Casimir bounds for spins 1/2 on a singly bridged pair of triangles

All 6 sites have spin s = 1/2. H = Σ J Sᵢ·Sⱼ over 7 bonds:
J = 3 on 3–4
J = 1 on 1–2, 1–3, 2–3, 4–5, 4–6, 5–6
Bound E₀, the lowest of its 64 energies, by splitting H into solvable pieces.

Bounds are rounded outwards (lower ones down, upper ones up). Gaps come from the printed bounds.

If H is a sum of pieces, E₀ is at least the sum of their lowest eigenvalues. S(A) sums the spins on the sites A, so S(A)² = Σ s(s+1) + 2Σ Sᵢ·Sⱼ. Two such spins of sizes a and b, coupled to c (written a ⊗ b → c), have S(A)·S(B) = [c(c+1) − a(a+1) − b(b+1)]/2. Images are under the 8 symmetries generated by (5 6), (1 2) and (1 5)(2 6)(3 4).

Minimizing each bond, E₀ ≥ −6×(1/2)×(1/2 + 1) − 3×(1/2)×(1/2 + 1) = −6.75. That would need S₃·S(1,2,4) = −3×0.75 = −2.25, below its minimum −1.25.

A star is a site with some of its neighbours. A linear program shares the couplings among stars:
  S₃·S(1,2,4) ≥ −(1/2)×(3/2 + 1) = −1.25; likewise S₄·S(3,5,6)
  S₁·S₂ ≥ −(1/2)×(1/2 + 1) = −0.75; likewise S₅·S₆
  S₃·S₄ ≥ −(1/2)×(1/2 + 1) = −0.75
Pairs in several pieces get their full J: 3×1 = 3 on 3–4 (and pairs equivalent by symmetry). So E₀ ≥ −2×1.25 − 2×0.75 − 0.75 = −4.75. No weights do better: ⟨Sᵢ·Sⱼ⟩ = −0.75 on 1–2, 3–4, 5–6; −0.25 on 1–3, 2–3, 4–5, 4–6 obeys all such inequalities at this energy. But it makes S(1,2,3)² = 2.25 + 2×(−0.75 − 2×0.25) = −0.25, below its minimum 0.75.

Adding triangles:
  0.5 S(1,2,3)² ≥ 0.5×(1/2)×(3/2) = 0.375; likewise S(4,5,6)²
  3 S₃·S₄ ≥ −3×(1/2)×(1/2 + 1) = −2.25
Subtract the squares' s(s+1) terms, 3×0.75 = 2.25. So E₀ ≥ 2×0.375 − 2.25 − 2.25 = −3.75.

Any state's mean energy bounds E₀ from above. A collinear state with 2, 4 down frustrates 1–3, 5–6 and gives −0.75 − 4×0.25 + 2×0.25 = −1.25. In a coupled state Sᵢ acts as gᵢS(A) (projection theorem), with g = 1 at first. Joining A to B adds the energy K times the product S(A)·S(B), where K = Σ J gᵢgⱼ over the bonds between them:
  S₃ with S₄, 1/2 ⊗ 1/2 → 0: product (0 − 0.75 − 0.75)/2 = −0.75, K = 3, energy −2.25.
  S₅ with S₆, 1/2 ⊗ 1/2 → 0: product (0 − 0.75 − 0.75)/2 = −0.75, K = 1, energy −0.75.
  S₁ with S₂, 1/2 ⊗ 1/2 → 0: product (0 − 0.75 − 0.75)/2 = −0.75, K = 1, energy −0.75.
So E₀ ≤ −2.25 − 2×0.75 = −3.75, with S = 0.

method | certified E₀ | relative gap to −3.7500
7 bonds | ≥ −6.7500 | 80%
+ 12 stars | ≥ −4.7500 | 27%
+ 2 triangles | ≥ −3.7500 | 0
SDP, ⟨O†O⟩ ≥ 0 for O linear in the spins (5 moments, <0.1 s) | ≥ −4.5001 | 20%
SDP, O quadratic (16 moments, <0.1 s) | ≥ −3.75001 | <0.001%
collinear | ≤ −1.2500 | 67%
coupled | ≤ −3.7500 | 0

The bounds meet: E₀ = −3.75 exactly, and the coupled state minimizes every piece of the last split at once.